Completing the square for H₇⁶⁺ as a centred trigonal antiprism

Nucleus 1 (charge 1) is at (0,0,0); nuclei 2–4 (charge 1) are at height z = 1.2, 0.72 from the z axis, at azimuths 0°, 120° and 240°; nuclei 5–7 (charge 1) are at height z = −1.2, 0.72 from the z axis, at azimuths 60°, 180° and 300°. They are held fixed. An electron in ℝ³, at distances r₁, …, r₇ from them, has H = −½Δ − 1/r₁ − … − 1/r₇ in atomic units. We bound its ground energy E from below by an inequality that holds point by point.

Bounds are rounded outwards (lower ones down, upper ones up), and the proved floor on W also leaves a small margin. Gaps, and the percentages of them closed, come from the printed numbers.

For any real vector field F, ‖∇ψ + Fψ‖² ≥ 0 shows that E is at least the infimum of W = V + ½div F − ½|F|², V being H's potential. With unit vectors uᵢ pointing away from the nuclei, div uᵢ = 2/rᵢ. So F = u₁ + u₂ + u₃ + u₄ + u₅ + u₆ + u₇ cancels V exactly, but reaches |F| = 7 far away and proves only E ≥ −24.5.

The point group D₃d makes the sites within {2–7} equivalent. The distances are
site | to 1 | to 2 | to 3 | to 4 | to 5 | to 6 | to 7
1 | 0 | 1.40 | 1.40 | 1.40 | 1.40 | 1.40 | 1.40
2 | 1.40 | 0 | 1.25 | 1.25 | 2.51 | 2.80 | 2.51

Keep those cusps but let F = Σ fᵢuᵢ weaken with tᵢ = rᵢ/(rᵢ + 1.5). Then V + ½div F = Σ [(fᵢ − Zᵢ)/rᵢ + ½uᵢ·∇fᵢ], Zᵢ being the charges. Tuning the coefficients, and then searching among round ones nearby, gives
f₁ = 1 − 0.8t₁ + 0.7t₁² + 2t₁(t₂+t₃+t₄+t₅+t₆+t₇),
f₂ = 1 − 2.3t₂ − 3t₂² + 1.2t₂t₁ + 0.3t₂(t₃+t₄) − 0.4t₂(t₅+t₇) + 1.6t₂t₆,
and the others by symmetry. Far away every t is 1, so Σ fᵢ = 12.9 + 6×(−1.7) = 2.7 and W = −3.645. At some nearer points, in floating point, with W from the two rounded columns before it:
point | all tᵢ | all fᵢ | V + ½div F | ½F² | W
midway 2–3 | 0.46 0.29 0.29 0.42 0.62 0.63 0.63 | 3.41 0.44 0.44 0.02 −0.73 −0.96 −0.96 | −4.229 | 0.461 | −4.690
midway 1–2 | 0.32 0.32 0.43 0.43 0.56 0.58 0.56 | 2.65 0.32 −0.09 −0.09 −0.60 −0.85 −0.60 | −4.473 | 0.233 | −4.706
midway 2–5 | 0.29 0.46 0.51 0.54 0.46 0.54 0.51 | 2.59 −0.15 −0.39 −0.61 −0.15 −0.61 −0.39 | −3.853 | 0.997 | −4.850
1.5 beyond 2, seen from the centroid | 0.66 0.50 0.61 0.61 0.72 0.74 0.72 | 5.92 −0.02 −0.48 −0.48 −0.96 −1.21 −0.96 | −1.861 | 2.026 | −3.887
At a nucleus W stays finite, but can depend on the direction of approach: −4.48 at 1 and −4.45 ± 0.31 at 2. The lowest value that a search finds is −4.860, at the distances 1.6, 0.20, 1.4, 1.4, 2.7, 3.0, 2.7 from the nuclei. Points prove nothing between them, so interval arithmetic covers space, up to symmetry, with about 90000 boxes, and proves W ≥ −4.87 in all of them and beyond. Hence E ≥ −4.87.

W is concave in the coefficients, so tuning them is a convex problem. The proved floors below come from unrounded coefficients, tuned with a penalty on their size and a margin far away to spare boxes; the last column is the optimum without those, on sample points and uncertified. If ten million boxes give no proof, the penalty is raised, and the table counts only the last try. Gaps are measured from the top of −4.7005 ≤ E ≤ −4.6989, which 18 Sturmian shells give in 2.1 s.
terms in fᵢ | coefficients | E ≥ | gap/(−E) | boxes | time | optimum
tᵢ | 2 | −6.37 | 36% | 2000 | 0.5 s | −6.34
up to tᵢ² | 4 | −5.74 | 22% | 60000 | 0.3 s | −5.71
up to tᵢ⁴ | 8 | −5.13 | 9.2% | 300000 | 0.7 s | −5.10
up to tᵢ², tᵢtⱼ | 9 | −4.82 | 2.6% | 100000 | 1.5 s | −4.80
up to tᵢ³, tᵢtⱼ | 11 | −4.78 | 1.7% | 1000000 | 7.7 s | −4.778
up to tᵢ⁴, tᵢtⱼ, tᵢ²tⱼ, tᵢtⱼ² | 23 | −4.725 | 0.56% | 9000000 | 51 s | −4.719

From the optimum −5.71, two more powers of tᵢ close 60% of the gap, and the products tᵢtⱼ instead close 90%. In the second row, 52% of the optimum's Lagrange multipliers sit within 0.075 of {2–7}, where W swings over −4.23 ± 1.47 with the direction. With the products that swing is ± 0.37. Leaving out one product and its symmetric partners lowers the optimum −4.80 to −4.84 for t₁t₂ (1.40 apart), but widens the fourth row's optimal gap by under a fifth for t₂t₃ (1.25 apart), t₂t₅ (2.51 apart) or t₂t₆ (2.80 apart).